Testing the textbook uncertainty estimate for a cubic potential on the line

(a) A particle on the line has H = −d²/dx² + V with V = |x|³/4 + 2x² + 9|x| (ħ²/2m = 1). E₀ is its lowest energy. The kinetic energy here is at least (1/4)/⟨x²⟩. Let C be the minimum over s > 0 of F = 1/(4s²) + V(s). Prove or refute the claim E₀ ≥ C.
(b) E₀ is its lowest energy among odd states. The kinetic energy here is at least (9/4)/⟨x²⟩. Let C be the minimum over s > 0 of F = 9/(4s²) + V(s). The rest is as in (a).

Bounds, including those on C, are rounded outwards (lower ones down, upper ones up). Gaps and percentages come from the rounded numbers as printed.

(a) The ground state has no node, so work among even states. By symmetry all formulas are written for x > 0.

Jensen's inequality would settle it if V were convex in x², but 9x is concave in it. Here F = s³/4 + 2s² + 9s + 1/(4s²), and
  s²(F − 27/5) = s⁵/4 + 2s⁴ + 9s³ − 27s²/5 + 1/4 = s(s − 3/8)²(s²/4 + 35s/16 + 2715/256) + (5751/2560)(s − 1/3)² + 513s/81920 + 1/2560 ≥ 0
while F(1/3) = 1/108 + 2/9 + 3 + 9/4 = 148/27 < 5.49. So C is at most that, and at least 27/5 = 5.4.

The state ψ = e^(−a²x²/2) has ⟨xⁿ⁺²⟩/⟨xⁿ⟩ = (n + 1)/(2a²) and ⟨x⟩ = 1/(√π·a), and kinetic energy a²/2. So ⟨H⟩ = a²/2 + 1/(4√π·a³) + 1/a² + 9/(√π·a), which has a minimum near a = 1.85, and a = 2 gives E₀ ≤ 2 + 1/(32√π) + 1/4 + 9/(2√π) = 9/4 + 145/(32√π) < 4.81. That is less than C, so the claim is false.

A valid lower bound. For real W(x), integrating ‖ψ′ + Wψ‖² by parts gives H = A†A + U, with A = d/dx + W and U = V + W′ − W² (W(0) = 0 leaves no boundary term). As A†A ≥ 0, E₀ ≥ inf U, and a number lies under U if the difference can be written with no negative term. With W = ax, U = x³/4 + (2 − a²)x² + 9x + a, and inf U is largest near a = 2.24. For W = 2x,
  W′ = 2 and W² = 4x²
  U = x³/4 − 2x² + 9x + 2
  U − 2 = x³/4 − 2x² + 9x = (1/4)x(x − 4)² + 5x ≥ 0
so E₀ ≥ 2.

So 2.00 ≤ E₀ ≤ 4.81, a gap of 59% of the zero-point energy. Numerically (uncertified) E₀ ≈ 4.754. On the same scale the lower bound misses it by 58%, and the upper by 1.2%. C ≈ 5.440 lies above the numerical E₀ by 14% of that scale.

(b) Writing ψ = xf(|x|) makes f a radial function in 3 dimensions, with ∇²f = f″ + 2f′/x and weight x². Below, x stands for |x|.

Jensen's inequality would settle it if V were convex in x², but 9x is concave in it. Here F = s³/4 + 2s² + 9s + 9/(4s²), and
  s²(F − 119/10) = s⁵/4 + 2s⁴ + 9s³ − 119s²/10 + 9/4 = s(s − 7/10)²(s²/4 + 47s/20 + 4867/400) + (3983/1000)(s − 3/4)² + 497s/40000 + 153/16000 ≥ 0
while F(2/3) = 2/27 + 8/9 + 6 + 81/16 = 5195/432 < 12.026. So C is at most that, and at least 119/10 = 11.9.

The state f = e^(−a²x²/2) has ⟨xⁿ⁺²⟩/⟨xⁿ⟩ = (n + 3)/(2a²) and ⟨x⟩ = 2/(√π·a), and kinetic energy 3a²/2. So ⟨H⟩ = 3a²/2 + 1/(√π·a³) + 3/a² + 18/(√π·a), which has a minimum near a = 1.68, and a = 5/3 gives E₀ ≤ 25/6 + 27/(125√π) + 27/25 + 54/(5√π) < 11.462. That is less than C, so the claim is false.

A valid lower bound. For real W(x), integrating ‖f′ + Wf‖² by parts gives H = A†A + U, with A = d/dx + W and U = V + div W − W², where div W = W′ + 2W/x (it is enough to treat f that vanish near x = 0). With W = bx + a, U = x³/4 + (2 − b²)x² + (9 − 2ab)x + 3b − a² + 2a/x, and inf U is largest near a = 0.606 and b = 2.08. For W = 2x + 2/3,
  div W = 6 + 4/(3x) and W² = 4x² + 8x/3 + 4/9
  U = x³/4 − 2x² + 19x/3 + 50/9 + 4/(3x)
  x(U − 87/8) = x⁴/4 − 2x³ + 19x²/3 − 383x/72 + 4/3 = (1/4)(x² − 4x + 2)² + (4/3)(x − 1/2)² + x/72 ≥ 0
so E₀ ≥ 87/8 = 10.875.

So 10.875 ≤ E₀ ≤ 11.462, a gap of 5.1% of the height above the bottom of the well. Numerically (uncertified) E₀ ≈ 11.4448. On the same scale the lower bound misses it by 5.0%, and the upper by 0.15%. C ≈ 11.9500 lies above the numerical E₀ by 4.4% of that scale.